A Jastrow factor for the transverse-field Ising model on a graph of six sites and six bonds

Each site has a spin ½ with Pauli matrices X, Y, Z, and a string is a product of these. Enclose the lowest eigenvalue E₀ of
  (a) H = 2Z₁Z₂ + 2Z₂Z₃ + Z₃Z₄ + 2Z₃Z₅ + 2Z₄Z₅ + 2Z₅Z₆ − 3X₁ − 3X₂ − 5X₃ − 4X₄ − 4X₅ − 4X₆
  (b) H = −3Z₁Z₂ − Z₂Z₃ − Z₃Z₄ + 2Z₃Z₅ + 2Z₄Z₅ + 2Z₅Z₆ − 3X₁ − 3X₂ − 3X₃ − X₄ − 2X₅ − 2X₆

Bounds are rounded outwards (lower ones down, upper ones up). Percentages come from the rounded numbers as printed.

(a) Call a bond broken if its ZZ term is positive, and let ψ be the product of a factor x for each broken bond. No off-diagonal element of H is positive, so the least value of Hψ/ψ is a lower bound (Barta). Flipping a spin multiplies ψ by x for each of its bonds that breaks, and by 1/x for each that heals. Divide the size of each ZZ coupling into shares for its first and second site. Then Hψ/ψ is a sum over sites of a field term, the coefficient of X times those factors, and a bond term, the shares of the broken bonds minus those of the others. Each site can be minimized separately. Take
bond | x | shares of its two sites
1–2 | 2/3 | 1, 1
2–3 | 4/5 | 1, 1
3–4 | 6/7 | 1/2, 1/2
3–5 | 6/7 | 1, 1
4–5 | 4/5 | 1, 1
5–6 | 3/4 | 3/4, 5/4
Each line names a site's bonds, and gives its field term plus its bond term for every pattern, in binary order with 1 for broken (00, 01, 10, 11 for two bonds):
  site 1 (1–2), x = (2/3), shares (1): −2 − 1, −9/2 + 1; least −7/2
  site 2 (1–2, 2–3), x = (2/3, 4/5), shares (1, 1): −8/5 − 2, −5/2, −18/5, −45/8 + 2; least −29/8
  site 3 (2–3, 3–4, 3–5), x = (4/5, 6/7, 6/7), shares (1, 1/2, 1): −144/49 − 5/2, −4 − 1/2, −4 − 3/2, −49/9 + 1/2, −225/49 − 1/2, −25/4 + 3/2, −25/4 + 1/2, −1225/144 + 5/2; least −865/144
  site 4 (3–4, 4–5), x = (6/7, 4/5), shares (1/2, 1): −96/35 − 3/2, −30/7 + 1/2, −56/15 − 1/2, −35/6 + 3/2; least −13/3
  site 5 (3–5, 4–5, 5–6), x = (6/7, 4/5, 3/4), shares (1, 1, 3/4): −72/35 − 11/4, −128/35 − 5/4, −45/14 − 3/4, −40/7 + 3/4, −14/5 − 3/4, −224/45 + 3/4, −35/8 + 5/4, −70/9 + 11/4; least −181/36
  site 6 (5–6), x = (3/4), shares (5/4): −3 − 5/4, −16/3 + 5/4; least −17/4
So E₀ ≥ −7/2 − 29/8 − 865/144 − 13/3 − 181/36 − 17/4 = −3851/144 ≥ −26.7431.

For an upper bound, take these blocks side by side (unnormalized, with Z = 1 on ↑):
  2|↑↑↑⟩ + 3|↑↑↓⟩ + 4|↑↓↑⟩ + 3|↑↓↓⟩ + 3|↓↑↑⟩ + 4|↓↑↓⟩ + 3|↓↓↑⟩ + 2|↓↓↓⟩ on sites 1, 2 and 3, with ⟨X₁⟩ = ⟨X₃⟩ = 18/19, ⟨X₂⟩ = 17/19, ⟨Z₃⟩ = 0, ⟨Z₁Z₂⟩ = ⟨Z₂Z₃⟩ = −6/19
  3|↑↑↑⟩ + 4|↑↑↓⟩ + 5|↑↓↑⟩ + 4|↑↓↓⟩ + 4|↓↑↑⟩ + 5|↓↑↓⟩ + 4|↓↓↑⟩ + 3|↓↓↓⟩ on sites 4, 5 and 6, with ⟨X₄⟩ = ⟨X₆⟩ = 32/33, ⟨Z₄⟩ = ⟨Z₅⟩ = 0, ⟨X₅⟩ = 31/33, ⟨Z₄Z₅⟩ = ⟨Z₅Z₆⟩ = −8/33
A term's mean is the product of its parts' means in the blocks. This gives ⟨H⟩ = 2·(−6/19) + 2·(−6/19) + 2·(−8/33) + 2·(−8/33) − 3·(18/19) − 3·(17/19) − 5·(18/19) − 4·(32/33) − 4·(31/33) − 4·(32/33) ≤ −24.0111.

Hence −26.7431 ≤ E₀ ≤ −24.0111, a gap of 11% of the trial energy's depth below the spectrum's mean (at 0). Numerically (uncertified) E₀ ≈ −24.2965, so the lower bound has 90% of the slack.

(b) Take
bond | x | shares of its two sites
1–2 | 3/5 | 3/2, 3/2
2–3 | 7/8 | 3/4, 1/4
3–4 | 3/4 | 3/4, 1/4
3–5 | 3/4 | 5/4, 3/4
4–5 | 3/4 | 1/2, 3/2
5–6 | 3/5 | 3/4, 5/4
The site terms are
  site 1 (1–2), x = (3/5), shares (3/2): −9/5 − 3/2, −5 + 3/2; least −7/2
  site 2 (1–2, 2–3), x = (3/5, 7/8), shares (3/2, 3/4): −63/40 − 9/4, −72/35 − 3/4, −35/8 + 3/4, −40/7 + 9/4; least −153/40
  site 3 (2–3, 3–4, 3–5), x = (7/8, 3/4, 3/4), shares (1/4, 3/4, 5/4): −189/128 − 9/4, −21/8 + 1/4, −21/8 − 3/4, −14/3 + 7/4, −27/14 − 7/4, −24/7 + 3/4, −24/7 − 1/4, −128/21 + 9/4; least −323/84
  site 4 (3–4, 4–5), x = (3/4, 3/4), shares (1/4, 1/2): −9/16 − 3/4, −1 + 1/4, −1 − 1/4, −16/9 + 3/4; least −21/16
  site 5 (3–5, 4–5, 5–6), x = (3/4, 3/4, 3/5), shares (3/4, 3/2, 3/4): −27/40 − 3, −15/8 − 3/2, −6/5, −10/3 + 3/2, −6/5 − 3/2, −10/3, −32/15 + 3/2, −160/27 + 3; least −147/40
  site 6 (5–6), x = (3/5), shares (5/4): −6/5 − 5/4, −10/3 + 5/4; least −49/20
So E₀ ≥ −7/2 − 153/40 − 323/84 − 21/16 − 147/40 − 49/20 ≥ −18.6078.

For an upper bound, start from the state with X₁ = X₂ = X₃ = X₄ = X₅ = X₆ = 1. With c = cos θ and s = sin θ, U = exp(iθG/2) has U†PU = cP + i·sPG if P anticommutes with G. Apply U in turn for
  G = Z₁Y₂, c₁ = 15/17, s₁ = 8/17
  G = Z₄Y₅, c₂ = 4/5, s₂ = −3/5
  G = Y₃Z₅, c₃ = 15/17, s₃ = −8/17
  G = Z₅Y₆, c₄ = 15/17, s₄ = −8/17
Only products of the fixed strings have nonzero means in the starting state, so ⟨Z₁Z₂⟩ = s₁ = 8/17, ⟨Z₂Z₃⟩ = 0, ⟨Z₃Z₄⟩ = s₂s₃ = 24/85, ⟨Z₃Z₅⟩ = s₃ = −8/17, ⟨Z₄Z₅⟩ = s₂ = −3/5, ⟨Z₅Z₆⟩ = s₄ = −8/17, ⟨X₁⟩ = ⟨X₂⟩ = c₁ = 15/17, ⟨X₃⟩ = c₃ = 15/17, ⟨X₄⟩ = c₂ = 4/5, ⟨X₅⟩ = c₂c₃c₄ = 180/289, ⟨X₆⟩ = c₄ = 15/17. This gives ⟨H⟩ = −3·(8/17) − 24/85 + 2·(−8/17) + 2·(−3/5) + 2·(−8/17) − 3·(15/17) − 3·(15/17) − 3·(15/17) − 4/5 − 2·(180/289) − 2·(15/17) ≤ −16.5280.

Hence −18.6078 ≤ E₀ ≤ −16.5280, a gap of 13% of the trial energy's depth below the spectrum's mean (at 0). Numerically E₀ ≈ −16.9035, so the lower bound has 82% of the slack.